Torsional levels of propionamide

Let φ be the O–C–C–C dihedral angle of propionamide (SMILES CCC(N)=O). In cm⁻¹, on 2π-periodic functions,

H = −(d/dφ)F(d/dφ) + V, F = 1.2 − 0.04 cos φ + 0.1 cos 2φ,
V = 207 − 217 cos φ − 25 cos 2φ + 39 cos 3φ − 5 cos 4φ + cos 5φ.

V was fitted to MP2/def2-TZVP energies along a relaxed scan (rms error 6 cm⁻¹), and F to the inverse reduced moment of inertia; the rounded numbers define H. Let E₀ < E₁ < … be the levels whose states are even in φ. Bound the ground level E₀ and the spacings above it, and find what they prove about the shape of propionamide. All claims are about this model, not about experiment.

Bounds, including derived ones, the tabulated min U and any figure marked "at least" or "at most", are rounded outwards (lower ones down, upper ones up). Percentages come from the printed numbers.

Between 0° and 180°, V peaks at 138° (394.3). The well at 0° has V = 0.00 and V″ = 21.000, so its harmonic quantum is √(2·1.2600·21.000) = 7.27 and its harmonic ground level 3.64. The well at 180° has V = 354.00 and V″ = 339.00, so its harmonic quantum is √(2·1.3400·339.00) = 30.14 and its harmonic ground level 369.07.

For any S(φ), Barta's inequality with exp S gives E₀ ≥ min U, where U = V − (FS′)′ − FS′². A cosine series S makes U a polynomial in cos φ, whose minimum is checked by Sturm's theorem.

S = 4.4 cos φ gives U ≈ 195.87 − 211.75 cos φ − 14.53 cos 2φ + 39.47 cos 3φ − 4.52 cos 4φ + 1.00 cos 5φ, with the minima 4.52 at 19° and 348 at 180°.

S = 14.54 cos φ − 2.47 cos 2φ gives a U with the minima 5.718 at 17° and 5.778 at 93°.

S = 11.1277 cos φ − 0.82156 cos 2φ − 0.35233 cos 3φ gives a U with the minima 5.87970 at 12°, 5.87992 at 36° and 339 at 180°.

cosines in S | best min U found | distance to the upper bound 5.887671, relative to the zero-point energy 5.89 | time
1 | 4.5 | 24% | 90 ms
2 | 5.71 | 3.0% | 100 ms
3 | 5.8797 | 0.14% | 200 ms
4 | 5.8836 | 0.069% | 300 ms
6 | 5.88754 | 0.0022% | 600 ms

Excited levels need another argument. Keep cos mφ for m ≤ M. Within the omitted waves H ≥ 1.09m², and only the first 5 of them couple back, so a finite matrix bounds every level from below. That floor passes E₉ only from m ≈ √(367.3/1.09) = 18.4. The upper ends are Ritz values, and the results after this table use M = 28.

M | E₀ | E₉ | time
12 | [5.887667, 5.887674] | [279, 403] | 10 ms
16 | [5.887670, 5.887671] | [343, 368] | 10 ms
20 | [5.887670, 5.887671] | [367.3187, 367.3261] | 20 ms
24 | [5.887670, 5.887671] | [367.324384, 367.324387] | 20 ms
28 | [5.887670, 5.887671] | [367.324385, 367.324386] | 30 ms

In this table Barta's bound with 4 cosines is passed at M = 12. The lowest harmonic level, 3.64, is too low by at least 2.2.

With E₁ in [37.4100, 37.4101], the spacing E₁ − E₀ is 31.522 to 31.523. The same truncation works in the other sector, where the bounds are subtracted before rounding. Among sin mφ, the lowest level is 14.180 to 14.181 above E₀. E₀ is about 388.4 below the lowest peak, at 138°.

Which levels belong to the well at 180°? A Ritz vector's residual, over the certified distance to the neighbouring levels, bounds the error in any probability (Davis–Kahan), here by 6×10⁻⁵. The weights from 138° to 180°, with its symmetric images, are:

level | energy | weight
E₀ | [5.887670, 5.887671] | ≤ 0.001
E₁ | [37.4100, 37.4101] | ≤ 0.001
E₂ | [76.3260, 76.3261] | ≤ 0.001
E₆ | [249.8976, 249.8977] | ≤ 0.001
E₇ | [292.6507, 292.6508] | ≤ 0.001
E₈ | [333.3713, 333.3714] | ≤ 0.001
E₉ | [367.324385, 367.324386] | [0.962, 0.963]

The omitted levels, E₃ to E₅, have weights of at most 0.001. So E₉ is the first of these levels to lie mostly in that range, and it is below the well's rim, 394.3. That conformer of propionamide is 361.43 to 361.44 cm⁻¹ above the ground level. Against the well at 0°, the minima alone would say 354.00, and the harmonic levels 365.43.

Gaps and ratios use the printed bounds unless stated. Intermediate decimals and uncertified values are each rounded from full precision.